Free energy of the four-state Potts antiferromagnet on the honeycomb lattice

The infinite honeycomb lattice has sites A and B in each cell (x,y). The bonds are A–B, A–B(−1,0), A–B(0,−1) and their translates, where a bare letter means cell 0. Each site has one of the colours a, b, c, d, and δᵢⱼ is 1 for equal colours and 0 otherwise. The Boltzmann weight has a factor (1/5)^δᵢⱼ for each bond. Z sums these weights on a box of N sites with free boundaries. Bound p = lim (ln Z)/N, which is −βf per site.

Bounds are rounded outwards (lower ones down, upper ones up). Gaps and percentages come from the printed numbers, unless stated otherwise.

Give the states a, b, c, d independent probabilities (1/12, 1/12, 5/12, 5/12) on A; (5/12, 5/12, 1/12, 1/12) on B. By Gibbs–Bogoliubov, p is at least any state's entropy plus its mean log weight, here 1.1437 + (5/24) ln(1/5), so p ≥ 0.8084.

Order the sites by y, then x, then letter, and write the weight as a product of one factor W per site, which depends on that site and on a few earlier ones, its shield. Summing over the last site turns its W into a number R(shield), and so on backwards, so each site multiplies Z by between min R and max R. Moving a positive factor from some sites in one W to their translates in another leaves p unchanged, and can make R more even. Each site is numbered 0, and its shield 1, 2, … is the first k of its list, but always includes those before the semicolon, with which it interacts.
A: B(−1,0), B(0,−1); B(1,−1), B(2,−1), B(3,−1), B(−2,0), B(4,−1)
B: A; B(1,−1), B(−1,0), B(2,−1), B(3,−1), B(−2,0), B(4,−1)
Shield states are listed up to permuting the colours.

With nothing moved, only the sites that interact with site 0 matter.
A: W = (1/5)^(δ₀₁ + δ₀₂), so R(aa) = 1/25 + 3 = 76/25, R(ab) = 2×1/5 + 2 = 12/5.
B: W = (1/5)^δ₀₁, and R = 1/5 + 3 = 16/5 always.
Hence 12/5 × 16/5 ≤ e^(2p) ≤ 76/25 × 16/5, and 1.019 ≤ p ≤ 1.138.

At k = 2, move factors from 1,2 of A to 0,2 of B.
A: W = (1/5)^(δ₀₁ + δ₀₂) · (15/19)^δ₁₂, and R = 3/95 + 3×15/19 = 12/5 always.
B: W = (1/5)^δ₀₁ · (19/15)^δ₀₂, so R(aa) = 19/75 + 3 = 244/75, R(ab) = 1/5 + 19/15 + 2 = 52/15.
Hence 12/5 × 244/75 ≤ e^(2p) ≤ 12/5 × 52/15, and 1.027 ≤ p ≤ 1.060.

At k = 3, move factors from 1,2 of A to 0,2 of B and 1,2 of B to 0,3 of A.
A: W = (1/5)^(δ₀₁ + δ₀₂) · (11/14)^δ₁₂ · (15/16)^δ₀₃, so R(aaa) = 0.029 + 3×0.786 = 2.387, R(aab) = 0.0314 + 0.7366 + 2×0.7857 ≈ 2.339, R(aba) = R(abb) = 0.188 + 0.200 + 2 = 2.388, R(abc) = 2×0.200 + 0.938 + 1 = 2.338.
B: W = (1/5)^δ₀₁ · (14/11)^δ₀₂ · (16/15)^δ₁₂, so R(aaa) = R(aab) = 224/825 + 3×16/15 = 2864/825, R(aba) = R(abb) = R(abc) = 1/5 + 14/11 + 2 = 191/55.
Hence, rounding outwards, 2.337 × 2864/825 ≤ e^(2p) ≤ 2.388 × 191/55, and 1.046 ≤ p ≤ 1.058.

At k = 4, move factors from 1,2 of A to 0,2 of B; 1,3 of A to 0,4 of B; 2,3 of A to 3,0 of B and 1,2 of B to 0,3 of A.
A: W = (1/5)^(δ₀₁ + δ₀₂) · (34/43)^δ₁₂ · (73/74)^(δ₁₃ + δ₂₃) · (31/33)^δ₀₃, so R(aaaa) = R(aaab) = 0.02891 + 3×0.76947 ≈ 2.3373, R(aaba) = R(aabb) = R(aabc) = 0.0316 + 0.7428 + 2×0.7907 = 2.3558, R(abca) = R(abcb) = R(abcc) = R(abcd) = 2×0.2000 + 0.9394 + 1 = 2.3394, and otherwise R = 2.3556.
B: W = (1/5)^δ₀₁ · (43/34)^δ₀₂ · (74/73)^(δ₀₃ + δ₀₄) · (33/31)^δ₁₂, so R(aaaa) = 3.4702, R(aaab) = R(aaba) = 3.4811, R(aabb) = 3.4922, R(aabc) = 3.4920, R(abaa) = 0.2055 + 1.2647 + 2 = 3.4702, R(abab) = R(abba) = 3.4848, R(abac) = R(abca) = 3.4811, R(abbb) = 0.2000 + 1.2996 + 2 = 3.4996, R(abbc) = R(abcb) = 3.4957, R(abcc) = 3.4923, R(abcd) = 3.4921.
Hence, rounding outwards, 2.3373 × 3.4702 ≤ e^(2p) ≤ 2.3558 × 3.4996, and 1.0466 ≤ p ≤ 1.0548.

Next, arbitrary moved factors are optimized for each side separately, the lower one by a local search. The upper bound is then the Markov entropy decomposition, which replaces the entropy per site by that of a site given its shield. Gaps are relative to Δ = p − 0.7828, the gain over uniformly random states, which is 0.269 at the midpoint of the best bounds.
k | shield states | p ≥ | p ≤ | gap/Δ | time
1 | 3 | 1.019 | 1.138 | 44% | 0.1 s
2 | 4 | 1.028 | 1.060 | 12% | 0.1 s
3 | 10 | 1.0500 | 1.0576 | 2.8% | 0.2 s
4 | 30 | 1.05163 | 1.05233 | 0.26% | 0.3 s
5 | 102 | 1.05181 | 1.05231 | 0.19% | 0.6 s
6 | 374 | 1.051924 | 1.051975 | 0.019% | 5 s
7 | 1,430 | 1.051935 | 1.051971 | 0.013% | 2 s

Adding B(2,−1) for A and B(2,−1) for B at k = 4 divides the gap by 11, while adding B(3,−1) for A and B(3,−1) for B at k = 5 removes 29% of it. The Bethe approximation, 1.05158, lies 0.13% of Δ below the best lower bound. At k = 6, the upper bound is 1.138 with nothing moved, no better with one-site factors, 1.05321 with pairs, 1.052024 with triples and 1.051975 with four-site factors, as with all factors. Leaving one site that doesn't interact with site 0 out of a k = 6 shield raises the unrounded upper bound by these shares of Δ: for A, B(1,−1) 2.7%, B(2,−1) 0.17%, B(3,−1) 0.0048%, B(−2,0) 0.013%; for B, B(1,−1) 31%, B(−1,0) 0.99%, B(2,−1) 1.9%, B(3,−1) 0.13%, B(−2,0) 0.12%.

The local distribution that attains the k = 7 upper bound has, uncertified, ⟨δᵢⱼ⟩ = 0.062, against 0.139 in the product state. With the weight (1/5)^(δᵢⱼ) changed to w^(δᵢⱼ), w = 10/51 gives p ≤ 1.050147 and w = 51/250 gives p ≤ 1.053830. As p is convex in ln w, with slope (3/2)⟨δᵢⱼ⟩, chords to p ≥ 1.051935 prove 0.0601 ≤ ⟨δᵢⱼ⟩ ≤ 0.0638, averaged over bonds. For the entropy s = p − (3/2)⟨δᵢⱼ⟩ ln(1/5) that means 1.1970 ≤ s ≤ 1.2060, out of ln 4 = 1.386.